A few dressed operators in place of all of T1 and T2: 10 electrons in 8 orbitals of ethanethiol with its C2–S bond stretched to 2.10 Å

Ethanethiol (C₂H₆S, SMILES CCS, with its heavy atoms numbered from the left), with its C2–S bond stretched from 1.83 to 2.10 Å. Bond lengths in Å: C1–C2 1.52; C1–H5 1.09. We keep 10 electrons in 8 localized RHF/def2-SVP orbitals, and freeze the other 24. Filled in the mean field: 1 = σ(C1–C2), 2 = σ(C1–H5), 3 = sp(S), 4 = p(S), 5 = σ(C2–S). Empty: 6 = σ*(C2–S), 7 = σ*(C1–C2), 8 = σ*(C1–H5).

H = Σ h_pq E_pq + ½ Σ (pq|rs)(E_pq E_rs − δ_qr E_ps), where E_pq = a_p†a_q + b_p†b_q, and a and b annihilate up and down electrons. Our bounds are for this finite model, defined by these rounded integrals, with h_pq = h_qp, (pq|rs) = (qp|rs) = (rs|pq) and all others zero. Repulsion integrals under 15 were replaced by their mean field. All energies are in millihartree.
h11 = −3717, h22 = −3100, h33 = −3404, h44 = −3073, h55 = −3545, h66 = −3087, h77 = −2771, h88 = −2264, h12 = −122, h13 = 6, h14 = −22, h15 = −91, h16 = −46, h17 = 51, h18 = −49, h24 = 8, h25 = 78, h26 = −2, h27 = −59, h28 = −305, h35 = −200, h36 = 139, h45 = −2, h56 = −5, h57 = 80, h58 = −6, h67 = 31, h68 = 55
(11|11) = 705, (11|22) = 401, (11|33) = 189, (11|44) = 208, (11|55) = 345, (11|66) = 390, (11|77) = 631, (11|88) = 409, (22|22) = 690, (22|33) = 134, (22|44) = 145, (22|55) = 199, (22|66) = 218, (22|77) = 414, (22|88) = 629, (33|33) = 571, (33|44) = 456, (33|55) = 357, (33|66) = 344, (33|77) = 188, (33|88) = 137, (44|44) = 469, (44|55) = 367, (44|66) = 338, (44|77) = 205, (44|88) = 149, (55|55) = 517, (55|66) = 470, (55|77) = 340, (55|88) = 203, (66|66) = 487, (66|77) = 389, (66|88) = 219, (77|77) = 619, (77|88) = 425, (88|88) = 628
(12|12) = 16, (16|16) = 20, (17|17) = 150, (18|18) = 17, (27|27) = 20, (28|28) = 151, (34|34) = 84, (35|35) = 29, (36|36) = 39, (45|45) = 22, (46|46) = 15, (56|56) = 130, (67|67) = 22, (78|78) = 22
(11|25) = −18, (11|27) = 30, (11|28) = 92, (11|36) = −30, (11|56) = 116, (11|57) = −24, (22|12) = 23, (22|17) = 90, (22|18) = 25, (22|26) = 41, (22|56) = 46, (22|57) = −16, (22|58) = −20, (33|17) = −20, (33|28) = 15, (33|36) = 16, (33|56) = −101, (33|58) = 15, (44|17) = −21, (44|28) = 18, (44|35) = 16, (44|56) = −84, (55|15) = 22, (55|16) = 23, (55|17) = −68, (55|26) = −20, (55|28) = 27, (55|35) = 42, (55|36) = −48, (55|56) = 16, (55|58) = 16, (66|15) = 16, (66|16) = 15, (66|17) = −91, (66|26) = −20, (66|27) = 15, (66|28) = 29, (66|35) = 21, (66|36) = −33, (66|56) = 61, (77|27) = 22, (77|28) = 99, (77|36) = −30, (77|56) = 117, (77|57) = −19, (77|68) = 17, (88|12) = 15, (88|17) = 99, (88|18) = 17, (88|26) = 36, (88|56) = 44, (88|57) = −17, (88|58) = −20
(12|27) = 15, (12|78) = 15, (15|16) = 15, (16|67) = −19, (17|26) = 17, (17|28) = 40, (17|56) = −44, (18|78) = 18, (27|78) = 17, (28|68) = 15, (34|45) = 17, (35|36) = −32, (45|46) = −17

Can we bound the energy E of the lowest singlet to within 0.4 with a few well-chosen sums of cubic operators? The variational 2-RDM (two-electron reduced density matrix) lower bound, or bootstrap, is a semidefinite program. Its unknowns are the one- and two-body moments (expectation values), and it minimizes ⟨H⟩ under conditions that the true state meets. The moments that it finds, the minimizer, need not be those of any state. They can be taken real, and averaged over spin rotations. We start with the sum rules ⟨N⟩ = 10, ⟨E_pq N⟩ = 10⟨E_pq⟩ and ⟨S²⟩ = 0, and with ⟨O†O⟩ ≥ 0 for every O that removes two electrons (the P condition), adds two (Q) or moves one (G). The three-index conditions T1 and T2 are large, so we impose them only on a few chosen operators, such as eigenvectors of their matrices at the current minimizer. Each can give a separate inequality, or a row of a small matrix, which covers their combinations too. At each step we try further conditions, shortlist them by their results, and from that list keep the cheapest that meets the target, or else the cheapest that gains at least three quarters as much as the best.

For orbital 1, say, α1 = a1†a1, β1 = b1†b1, α1′ = 1 − α1, n1 = E11, and m1 = 2 − n1. A configuration lists the number of electrons in each orbital. The upper bound comes from a truncated configuration-interaction (CI) trial state, here multireference CISD (up to two electrons moved from 22222000, 22220200 or 20222002), at −19876.543. Its main configurations, with their weights rounded down, are 22222000 95.9%, 22220200 1.9%, 20222002 0.74%, 02222020 0.59%, 12221110 0.17%, 11222011 0.11%. We build several such states with the help of full CI, which is affordable here, and pick one with a small error. Full CI also guides the search, by showing how much is left to gain. Numbers are computed in floating point unless they are called proved. Proved bounds are rounded outwards. Unproved energies and gains can be off by 1 in their last digit, as we round them so that they add up. Working uses the printed numbers, an expectation value given without working uses the unrounded moments, and a 0 may be a small number rounded.

Step 1. P, Q and G give −19879.575, which leaves a gap of 3.032. We show a few of the moments, rounded, in units of 10⁻⁴. We mostly pick ones that differ a lot from the trial state's, or that a test below depends on.
moment | meaning | trial state | minimizer
m1n7 | holes in σ(C1–C2) times electrons in σ*(C1–C2) | 282 | 336
m2m5 | holes in σ(C1–H5) times holes in σ(C2–S) | 9 | 181
m2n6 | holes in σ(C1–H5) times electrons in σ*(C2–S) | 14 | 206
n6n8 | electrons in σ*(C2–S) times electrons in σ*(C1–H5) | 9 | 197
E21² | a pair from σ(C1–C2) to σ(C1–H5) | 24 | 53
E71² | a pair from σ(C1–C2) to σ*(C1–C2) | −1564 | −1643
E71E62 | electrons from σ(C1–C2) to σ*(C1–C2) and from σ(C1–H5) to σ*(C2–S) | −307 | −613
Against the trial state, the minimizer changes the terms of H that move no electrons by +5.48. Among the others, it saves most on moving a pair from σ(C1–C2) to σ*(C1–C2) (−1.19), then two electrons from σ(C1–C2) and σ(C1–H5) to σ*(C2–S) and σ*(C1–C2) (−1.04), then a pair from σ(C2–S) to σ*(C2–S) (−1.03).
With K = n6 + n7 + n8 electrons excited, ⟨K(K − 1)⟩/⟨K⟩ would be 1 for double excitations alone. It is 1.03 in the trial state and 2.17 in the minimizer, whose excitations come in larger bunches.

Erdahl's T1 condition is ⟨O†O + OO†⟩ ≥ 0 for any sum O of products of three annihilators. The three-body terms cancel. T2 is like T1, but for products of a creator followed by two annihilators.
We count one eigenvector for each spin multiplet, and mark the quartets with a star. T1's lowest eigenvalues are −51, −47, −40, −35, −32, −31, −27, −26, −25, −23*, −23*, −22, −22, −20. T2's lowest eigenvalues are −122, −116, −96, −90, −76, −70, −68, −66, −63, −59, −58, −55*, −55, −54. The lowest eigenvector of T2 begins 0.43 b6†b6b5 + 0.42 a6†a6b5 + 0.37 a5†b5a5 + 0.23 b2†b7b5 + 0.22 a2†a7b5. These terms carry 60% of its weight, and on their own give ⟨O†O + OO†⟩ = 1468, so the small terms are what makes it negative.

To find the numbered tests, we scan thousands of simple three-index inequalities at the minimizer, and pick a few that it breaks, favouring short ones with a large estimated gain.

(1) This tests the amplitude for moving a pair from σ(C1–C2) to σ(C1–H5) with the T1 operators u = a1b1a7, v = a2b2a7 and w = a5b5a7, writing (u,v) for ⟨u†v + vu†⟩.
(u,u) = ⟨α1β1α7 + α1′β1′α7′⟩ = ⟨α7 + α1′β1′ − α1′α7 − β1′α7⟩ = 94 + 77 − 94 − 74 = 3
(v,v) = ⟨α2β2α7 + α2′β2′α7′⟩ = ⟨α7 + α2′β2′ − α2′α7 − β2′α7⟩ = 94 + 86 − 38 − 40 = 102
(w,w) = ⟨α5β5α7 + α5′β5′α7′⟩ = ⟨α7 + α5′β5′ − α5′α7 − β5′α7⟩ = 94 + 215 − 46 − 48 = 215
(u,v) = ⟨a2†b2†b1a1⟩ = 27
(u,w) = ⟨a5†b5†b1a1⟩ = 30
(v,w) = ⟨a5†b5†b2a2⟩ = −2
For O = 10u − 2v − w, (O,O) = 100(3) + 4(102) + 215 − 40(27) − 20(30) + 4(−2) = −765, which is impossible. The trial state gives 353.

T2′ extends T2 by letting each of its two squares add its own single annihilators, on any of the same orbitals, to O. Three sets in braces give the orbitals for each of O's three factors. Hastings's perturbative operators are [T, a_p] for empty p and [T†, a_p] for filled p, where T = ½ Σ (pi|qj) E_pi E_qj/(ε_i + ε_j − ε_p − ε_q), over filled i, j and empty p, q, has the double excitations of first-order perturbation theory, and ε is the diagonal of the Fock matrix.
A condition's cost is its number of Lagrange multipliers: one for an equation or inequality, and r(r + 1)/2 for each spin block with r rows, which makes 6304 for P, Q and G. Its gain is the rise in the bound when we add it and solve again.
To search for good orbitals for a type of condition, we estimate the gains of many choices, solve with up to three of the most promising, and list the best. Other candidates may just take the orbitals of a numbered test. In all we solve with 13 conditions, and list 12.
condition | cost | gain
lowest T1 eigenvector | 1 | 0.271
lowest T2 eigenvector | 1 | 0.513
(1) with any coefficients | 6 | 0.204
12 lowest T1 eigenvectors as separate inequalities | 12 | 0.401
12 lowest T2 eigenvectors as separate inequalities | 12 | 0.576
24 lowest T1 eigenvectors as separate inequalities | 24 | 0.417
24 lowest T2 eigenvectors as separate inequalities | 24 | 0.579
12 lowest T1 eigenvectors as one matrix | 58 | 0.513
12 lowest T2 eigenvectors as one matrix | 67 | 0.628
T2′ on the commutators [H, a_p] | 300 | 0.000
T2′ on the perturbative operators | 300 | 0.241
T2 on {1,6,8}†{2,7}{6,8} | 378 | 0.334
We keep the lowest T2 eigenvector, and the gap falls to 2.519.

Step 2.
moment | meaning | trial state | minimizer
m1n8 | holes in σ(C1–C2) times electrons in σ*(C1–H5) | 17 | 128
m2n8 | holes in σ(C1–H5) times electrons in σ*(C1–H5) | 323 | 347
n7n8 | electrons in σ*(C1–C2) times electrons in σ*(C1–H5) | 14 | 126
E87² | a pair from σ*(C1–C2) to σ*(C1–H5) | 25 | 61
E71E62 | electrons from σ(C1–C2) to σ*(C1–C2) and from σ(C1–H5) to σ*(C2–S) | −307 | −562
⟨K(K − 1)⟩/⟨K⟩ is 1.60, against 1.03 in the trial state.

T1's lowest eigenvalues are −27, −25, −22, −21, −20, −19, −16, −16, −14, −13, −13, −11, −11*, −9.7*. T2's lowest eigenvalues are −48, −44, −39, −37, −36, −35, −34, −34, −31, −31, −30, −29, −29, −27. The lowest eigenvector of T2 begins 0.29 b7†b7b1 + 0.24 a7†a7b1 + 0.24 a1†b1a1 + 0.17 b5†b7b1 + 0.17 b6†b7b2. These terms carry 26% of its weight, and on their own give ⟨O†O + OO†⟩ = 594.

(2) This tests the amplitude for moving a pair from σ*(C1–C2) to σ*(C1–H5) with the T1 operators u = a2a8b8 and v = a2a7b7.
(u,u) = ⟨α2α8β8 + α2′α8′β8′⟩ = ⟨α2′ − α2′α8 − α2′β8 + α8β8⟩ = 91 − 89 − 84 + 84 = 2
(v,v) = ⟨α2α7β7 + α2′α7′β7′⟩ = ⟨α2′ − α2′α7 − α2′β7 + α7β7⟩ = 91 − 29 − 35 + 71 = 98
(u,v) = ⟨a8†b8†b7a7⟩ = 31
For O = 4u − v, (O,O) = 16(2) + 98 − 8(31) = −118, which is impossible. The trial state gives 97. Mixing in 118/215 ≈ 55% of the trial state would repair it, so alone it can close at most that much of the gap.

We solve with 11 conditions, and list 10.
condition | cost | gain
lowest T1 eigenvector | 1 | 0.091
lowest T2 eigenvector | 1 | 0.118
(2) alone | 1 | 0.115
12 lowest T1 eigenvectors as separate inequalities | 12 | 0.275
12 lowest T2 eigenvectors as separate inequalities | 12 | 0.254
24 lowest T1 eigenvectors as separate inequalities | 24 | 0.275
12 lowest T1 eigenvectors as one matrix | 78 | 0.509
12 lowest T2 eigenvectors as one matrix | 78 | 0.330
12 lowest T2 eigenvectors in one matrix with those kept | 91 | 0.362
T1 on {7,8}{1,2,7}{1,2,8} | 181 | 0.437
We keep the 12 lowest T1 eigenvectors as one matrix, and the gap falls to 2.010.

Step 3. The unit is now 10⁻⁵.
moment | meaning | trial state | minimizer
m2n6 | holes in σ(C1–H5) times electrons in σ*(C2–S) | 135 | 732
m2n8 | holes in σ(C1–H5) times electrons in σ*(C1–H5) | 3230 | 3433
n6n8 | electrons in σ*(C2–S) times electrons in σ*(C1–H5) | 89 | 700
E71² | a pair from σ(C1–C2) to σ*(C1–C2) | −15636 | −16129
E71E62 | electrons from σ(C1–C2) to σ*(C1–C2) and from σ(C1–H5) to σ*(C2–S) | −3067 | −5187
⟨K(K − 1)⟩/⟨K⟩ is 1.36, against 1.03 in the trial state.

T1's lowest eigenvalues are −156, −137, −118, −113, −111, −89*, −87, −80*, −79, −74, −67, −57, −49, −44. T2's lowest eigenvalues are −326, −289, −224, −215, −203, −195, −193, −186, −183, −175, −171, −164, −160, −151. The lowest eigenvector of T2 begins 0.48 a6†a6b5 + 0.47 b6†b6b5 + 0.32 a5†b5a5 + 0.23 b2†b7b5 + 0.20 a5†b6a6. These terms carry 65% of its weight, and on their own give ⟨O†O + OO†⟩ = 8752.

(3) This tests the amplitude for moving a pair from σ*(C1–C2) to σ*(C1–H5) with the T1 operators u = a2a8b8, v = b2a6a8 and w = a2a7b7.
(u,u) = ⟨α2α8β8 + α2′α8′β8′⟩ = ⟨α2′ − α2′α8 − α2′β8 + α8β8⟩ = 903 − 885 − 831 + 832 = 19
(v,v) = ⟨β2α6α8 + β2′α6′α8′⟩ = ⟨β2′ − β2′α6 − β2′α8 + α6α8⟩ = 903 − 171 − 831 + 181 = 82
(w,w) = ⟨α2α7β7 + α2′α7′β7′⟩ = ⟨α2′ − α2′α7 − α2′β7 + α7β7⟩ = 903 − 152 − 135 + 684 = 1300
(u,v) = ⟨a2†b8†b2a6⟩ = 52
(u,w) = ⟨a8†b8†b7a7⟩ = 214
(v,w) = 0
For O = 7u − 3v − w, (O,O) = 49(19) + 9(82) + 1300 − 42(52) − 14(214) + 6(0) = −2211, which is impossible. The trial state gives 975.

Eigenvectors halfway to the trial state are taken at the mean of its moments and the minimizer's.
condition | cost | gain
(3) with any coefficients | 6 | 0.057
12 lowest T1 eigenvectors as separate inequalities | 12 | 0.158
12 lowest T2 eigenvectors as separate inequalities | 12 | 0.269
12 lowest T1 eigenvectors as one matrix | 58 | 0.212
12 lowest T1 eigenvectors halfway to the trial state as one matrix | 58 | 0.303
12 lowest T2 eigenvectors as one matrix | 78 | 0.340
12 lowest T2 eigenvectors in one matrix with those kept | 91 | 0.343
24 lowest T2 eigenvectors as one matrix | 220 | 0.445
12 lowest T1 eigenvectors in one matrix with those kept | 256 | 0.340
T1 on {1,2}{7,8}{1,6,7,8} | 289 | 0.254
T2′ on the commutators [H, a_p] | 300 | 0.000
We keep the 12 lowest T2 eigenvectors as one matrix, and the gap falls to 1.670.

Step 4.
moment | meaning | trial state | minimizer
m1n7 | holes in σ(C1–C2) times electrons in σ*(C1–C2) | 2817 | 3075
m2n6 | holes in σ(C1–H5) times electrons in σ*(C2–S) | 135 | 604
n6n8 | electrons in σ*(C2–S) times electrons in σ*(C1–H5) | 89 | 593
E71² | a pair from σ(C1–C2) to σ*(C1–C2) | −15636 | −16051
E87² | a pair from σ*(C1–C2) to σ*(C1–H5) | 247 | 368
Against the trial state, the minimizer changes the terms of H that move no electrons by +2.75. Among the others, it saves most on moving a pair from σ(C1–C2) to σ*(C1–C2) (−0.62), then two electrons from σ(C1–C2) and σ(C1–H5) to σ*(C2–S) and σ*(C1–C2) (−0.59), then a pair from σ(C1–H5) to σ*(C1–H5) (−0.49).
⟨K(K − 1)⟩/⟨K⟩ is 1.37, against 1.03 in the trial state.

T1's lowest eigenvalues are −106, −86, −81, −76, −61, −59, −56, −48*, −46, −45, −39, −35, −30, −26*. T2's lowest eigenvalues are −185, −168, −162, −141, −136, −131, −129, −125, −116, −115, −109, −106*, −105, −101. The lowest eigenvector of T2 begins 0.36 b7†b7b1 + 0.31 a6†a6b5 + 0.29 b6†b6b5 + 0.27 a1†b1a1 + 0.26 a7†a7b1. These terms carry 45% of its weight, and on their own give ⟨O†O + OO†⟩ = 8338.

(4) This tests the amplitude for moving a pair from σ*(C1–C2) to σ*(C1–H5) with the T1 operators u = a1a7b7, v = a1a8b8 and w = b5a6a7.
(u,u) = ⟨α1α7β7 + α1′α7′β7′⟩ = ⟨α1′ − α1′α7 − α1′β7 + α7β7⟩ = 876 − 860 − 677 + 674 = 13
(v,v) = ⟨α1α8β8 + α1′α8′β8′⟩ = ⟨α1′ − α1′α8 − α1′β8 + α8β8⟩ = 876 − 121 − 150 + 822 = 1427
(w,w) = ⟨β5α6α7 + β5′α6′α7′⟩ = ⟨β5′ − β5′α6 − β5′α7 + α6α7⟩ = 2261 − 2134 − 155 + 198 = 170
(u,v) = ⟨a8†b8†b7a7⟩ = 184
(u,w) = ⟨a1†b7†b5a6⟩ = 38
(v,w) = 0
For O = 7u − v − w, (O,O) = 49(13) + 1427 + 170 − 14(184) − 14(38) + 2(0) = −874, which is impossible. The trial state gives 1456. So alone it can close at most 874/2330 ≈ 38% of the gap.

condition | cost | gain
(4) alone | 1 | 0.014
12 lowest T1 eigenvectors as separate inequalities | 12 | 0.093
12 lowest T2 eigenvectors as separate inequalities | 12 | 0.113
24 lowest T1 eigenvectors as separate inequalities | 24 | 0.098
12 lowest T1 eigenvectors as one matrix | 67 | 0.178
12 lowest T2 eigenvectors as one matrix | 67 | 0.151
12 lowest T2 eigenvectors halfway to the trial state as one matrix | 67 | 0.270
12 lowest T1 eigenvectors in one matrix with those kept | 277 | 0.262
12 lowest T2 eigenvectors in one matrix with those kept | 301 | 0.262
T2 on {1,2}†{1,2}{2,6,8} | 308 | 0.047
We keep the 12 lowest T2 eigenvectors halfway to the trial state as one matrix, and the gap falls to 1.400.

Step 5. The unit is now 10⁻⁴.
moment | meaning | trial state | minimizer
m1m2 | holes in σ(C1–C2) times holes in σ(C1–H5) | 18 | 34
m2n6 | holes in σ(C1–H5) times electrons in σ*(C2–S) | 14 | 46
m2n8 | holes in σ(C1–H5) times electrons in σ*(C1–H5) | 323 | 338
n6n8 | electrons in σ*(C2–S) times electrons in σ*(C1–H5) | 9 | 43
E61E75 | electrons from σ(C1–C2) to σ*(C2–S) and from σ(C2–S) to σ*(C1–C2) | −431 | −510
⟨K(K − 1)⟩/⟨K⟩ is 1.21, against 1.03 in the trial state.

T1's lowest eigenvalues are −8.4, −7.7, −6.9, −5.8, −5.6, −5.2*, −5.1, −4.6, −4.0, −3.7, −3.5, −3.1*, −2.5*, −2.4. T2's lowest eigenvalues are −12, −12, −11, −11, −11, −10, −9.6, −9.4*, −9.2, −9.0, −8.9*, −8.7, −8.1, −7.9. The lowest eigenvector of T2 begins 0.32 a1†b8a2 + 0.27 b8†b6b5 + 0.23 b8†b8b7 + 0.20 b6†b8b2 + 0.20 a8†b8a7. These terms carry 31% of its weight, and on their own give ⟨O†O + OO†⟩ = 5.

(5) This tests the amplitude for moving two electrons from σ(C1–C2) and σ*(C1–C2) to σ(C1–H5) and σ*(C1–H5) with the T2 operators u = b1†a2a8, v = b2†a2a7 and w = b1†a1a8.
(u,u) = ⟨β1′α2α8 + β1α2′α8′⟩ = ⟨α2′ − β1′α2′ + β1′α8 − α2′α8⟩ = 89 − 9 + 8 − 87 = 1
(v,v) = ⟨α2β2′α7 + α2′β2α7′⟩ = ⟨α2′ − α2′β2′ − α2′α7 + β2′α7⟩ = 89 − 82 − 10 + 10 = 7
(w,w) = ⟨α1β1′α8 + α1′β1α8′⟩ = ⟨α1′ − α1′β1′ − α1′α8 + β1′α8⟩ = 86 − 67 − 8 + 8 = 19
(u,v) = ⟨−a8†b2†b1a7⟩ = 5
(u,w) = ⟨−a2†a1 + a2†a1β1′ + a2†a1α8⟩ = −13 + 4 + 4 = −5
(v,w) = 0
For O = 4u − 2v + w, (O,O) = 16(1) + 4(7) + 19 − 16(5) + 8(−5) − 4(0) = −57, which is impossible. The trial state gives 39.

We solve with 11 conditions, and list 10.
condition | cost | gain
(5) with any coefficients | 6 | 0.019
12 lowest T1 eigenvectors as separate inequalities | 12 | 0.146
12 lowest T2 eigenvectors as separate inequalities | 12 | 0.145
12 lowest T1 eigenvectors as one matrix | 58 | 0.249
12 lowest T2 eigenvectors as one matrix | 58 | 0.197
12 lowest T2 eigenvectors halfway to the trial state as one matrix | 58 | 0.260
24 lowest T1 eigenvectors as one matrix | 181 | 0.365
12 lowest T1 eigenvectors in one matrix with those kept | 256 | 0.301
T1 on {1,2}{7,8}{1,2,6,7,8} | 336 | 0.160
12 lowest T2 eigenvectors in one matrix with those kept | 601 | 0.413
We keep the 24 lowest T1 eigenvectors as one matrix, and the gap falls to 1.035.

Step 6. The unit is now 10⁻⁵.
moment | meaning | trial state | minimizer
m1n7 | holes in σ(C1–C2) times electrons in σ*(C1–C2) | 2817 | 2956
m2n6 | holes in σ(C1–H5) times electrons in σ*(C2–S) | 135 | 404
m5n7 | holes in σ(C2–S) times electrons in σ*(C1–C2) | 259 | 368
n6n8 | electrons in σ*(C2–S) times electrons in σ*(C1–H5) | 89 | 386
E71E65 | electrons from σ(C1–C2) to σ*(C1–C2) and from σ(C2–S) to σ*(C2–S) | 8391 | 8987

T1's lowest eigenvalues are −46, −38, −37, −33, −30, −27, −25, −23*, −22, −20*, −19, −19, −16, −15. T2's lowest eigenvalues are −96, −85, −76, −76, −73, −70, −67, −62, −56, −55, −54, −53*, −52, −50. The lowest eigenvector of T2 begins 0.47 b6†b6b5 + 0.46 a6†a6b5 + 0.28 a5†b5a5 + 0.19 a5†b6a6 − 0.17 a6†b6a2. These terms carry 58% of its weight, and on their own give ⟨O†O + OO†⟩ = 6685.

(6) This tests the amplitude for moving two electrons from σ(C1–C2) and σ*(C1–C2) to σ(C1–H5) and σ*(C1–H5) with the T1 operators u = a1a5a7 and v = a2a5a8.
(u,u) = ⟨α1α5α7 + α1′α5′α7′⟩ = ⟨α7 + α1′α5′ − α1′α7 − α5′α7⟩ = 842 + 71 − 828 − 92 = −7, which is already impossible
(v,v) = ⟨α2α5α8 + α2′α5′α8′⟩ = ⟨α8 + α2′α5′ − α2′α8 − α5′α8⟩ = 882 + 71 − 867 − 58 = 28
(u,v) = ⟨a2†a8†a7a1⟩ = −8
For O = 3u + v, (O,O) = 9(−7) + 28 + 6(−8) = −83, which is impossible. The trial state gives 76. So alone it can close at most 83/159 ≈ 52% of the gap.

We solve with 11 conditions, and list 10.
condition | cost | gain
(6) alone | 1 | 0.007
12 lowest T1 eigenvectors as separate inequalities | 12 | 0.054
12 lowest T2 eigenvectors as separate inequalities | 12 | 0.089
12 lowest T1 eigenvectors as one matrix | 58 | 0.077
12 lowest T1 eigenvectors halfway to the trial state as one matrix | 58 | 0.100
12 lowest T2 eigenvectors as one matrix | 67 | 0.113
12 lowest T2 eigenvectors halfway to the trial state as one matrix | 67 | 0.191
T1 on {7}{1,2,8}{1,2,5,7} | 174 | 0.018
12 lowest T2 eigenvectors in one matrix with those kept | 633 | 0.237
12 lowest T1 eigenvectors in one matrix with those kept | 825 | 0.172
We keep the 12 lowest T2 eigenvectors halfway to the trial state as one matrix, and the gap falls to 0.844.

We stop here, at our limit of six steps.

These six additions cost 472, and fall short of the target. Leaving out each addition in turn would lose 0.000, 0.000, 0.001, 0.575, 0.450 and 0.191. For comparison, P, Q and G would leave 0.962 with all of T1 at a cost of 15792, or 0.166 with all of T2′ at a cost of 164856.

For the conditions that we kept, the Lagrange multipliers write H as a constant plus terms with nonnegative expectation values (a sum-of-squares certificate, too long to print). Rounding them and the trial state, checking in exact arithmetic and rounding the result outwards proves −19877.387 ≤ E ≤ −19876.542.
Evaluating the certificate in the trial state shows where the remaining gap is, rounded so as to add up: 0.029 in P, 0.059 in Q, 0.372 in G, 0.014 in step 3's addition, 0.173 in step 4's addition, 0.132 in step 5's addition and 0.065 in step 6's addition. The other conditions have under 0.001 each. Full CI gives −19876.655, so 0.112 of the gap is the trial state's own error.